Smearing bounds for an electron gas in two bands

Point charges Z fill space on a rigid background of charge density −3/(4πr_s³), with Coulomb forces, in Hartree units. We bound the ground-state energy per particle, ε, at r_s = 0.2, 1.5, 20 and 40.

Species | Fixed share | Z | Principal masses | Statistics
A | 0.7 | 1 | 1 | Fermi, twelve flavours
B | 0.3 | 1 | 4, 4, 80 | Fermi, four flavours

Bounds are rounded outwards (lower ones down, upper ones up), and each species' trial energy is rounded up. Gaps come from the printed numbers.

Following Lieb and Narnhofer, smear each charge over a radius R, with a share Q(y) of it within yR. By Newton's theorem that lowers the repulsion, and with the self-energies Z²α/R added the electrostatic energy is positive. Here α = (1 + ∫₀¹Q²/y² dy)/2. The background costs ZβR²/(2r_s³) more, with β = ∫₀¹y² dQ. The best R = r_s∛(Zα/β) bounds the potential energy by −cZ^(5/3)/r_s, where c = (3/2)∛(α²β).

(a) The density ∝ y²(1 + 2y³)(1 − y) has Q = (36/11)y⁵ − (30/11)y⁶ + (45/11)y⁸ − (40/11)y⁹, so Q²/y² = (1296/121)y⁸ − (2160/121)y⁹ + (900/121)y¹⁰ + (3240/121)y¹¹ − (5580/121)y¹² + (2400/121)y¹³ + (2025/121)y¹⁴ − (3600/121)y¹⁵ + (1600/121)y¹⁶. Then 2α = 1 + 144/121 − 216/121 + 900/1331 + 270/121 − 5580/1573 + 1200/847 + 135/121 − 225/121 + 1600/2057 = 2503773/2059057, and β = 180/77 − 45/22 + 36/11 − 360/121 = 999/1694. So ∛(α/β) = 1.010 and c ≤ 0.9028.

(b) The density ∝ (1 + 4y)(1 − y²) has Q = (5/7)y³ + (15/7)y⁴ − (3/7)y⁵ − (10/7)y⁶, so Q²/y² = (25/49)y⁴ + (150/49)y⁵ + (195/49)y⁶ − (190/49)y⁷ − (291/49)y⁸ + (60/49)y⁹ + (100/49)y¹⁰. Then 2α = 1 + 5/49 + 25/49 + 195/343 − 95/196 − 97/147 + 6/49 + 100/539 = 60859/45276, and β = 3/7 + 10/7 − 15/49 − 15/14 = 47/98. So ∛(α/β) = 1.119 and c ≤ 0.9009.

(c) The density ∝ y²(1 + 4y)(1 − y)² has Q = 6y⁵ + 10y⁶ − 30y⁷ + 15y⁸, so Q²/y² = 36y⁸ + 120y⁹ − 260y¹⁰ − 420y¹¹ + 1200y¹² − 900y¹³ + 225y¹⁴. Then 2α = 1 + 4 + 12 − 260/11 − 35 + 1200/13 − 450/7 + 15 = 1387/1001, and β = 30/7 + 15/2 − 70/3 + 12 = 19/42. So ∛(α/β) = 1.153 and c ≤ 0.9016.

The uniform ball has α = β = 3/5 and c = 9/10, the best of these. Ideal Fermi seas, with the masses' geometric mean, bound the kinetic energy by (0.7 × 0.26382 + 0.3 × 0.028730)/r_s² = 0.19329/r_s². From above, fermions take the best of a Fermi sea, a polarized one and a polarized determinant of Gaussians on a bcc lattice. The species are either mixed but independent, or apart in neutral domains, and the table has each one's energy per particle.

r_s | 0.2 | 1.5 | 20 | 40
ε ≥, (a) | 0.318 | −0.5160 | −0.04466 | −0.02245
ε ≥, (b) | 0.327 | −0.5147 | −0.04457 | −0.02241
ε ≥, (c) | 0.324 | −0.5152 | −0.04460 | −0.02242
ε ≥, uniform balls | 0.332 | −0.5141 | −0.04452 | −0.02238
A mixed | 5.477 (sea) | −0.0319 (sea) | −0.02578 (crystal) | −0.01492 (crystal)
B mixed | −0.301 (sea) | −0.2156 (crystal) | −0.02618 (crystal) | −0.01365 (crystal)
ε ≤, mixed | 3.744 | −0.0870 | −0.02590 | −0.01453
A apart | 7.106 (sea) | −0.0193 (sea) | −0.02805 (crystal) | −0.01646 (crystal)
B apart | 0.080 (sea) | −0.2617 (crystal) | −0.03785 (crystal) | −0.01994 (crystal)
ε ≤, apart | 4.999 | −0.0920 | −0.03099 | −0.01750
best gap/(0.9/r_s) | 76% | 70% | 30% | 22%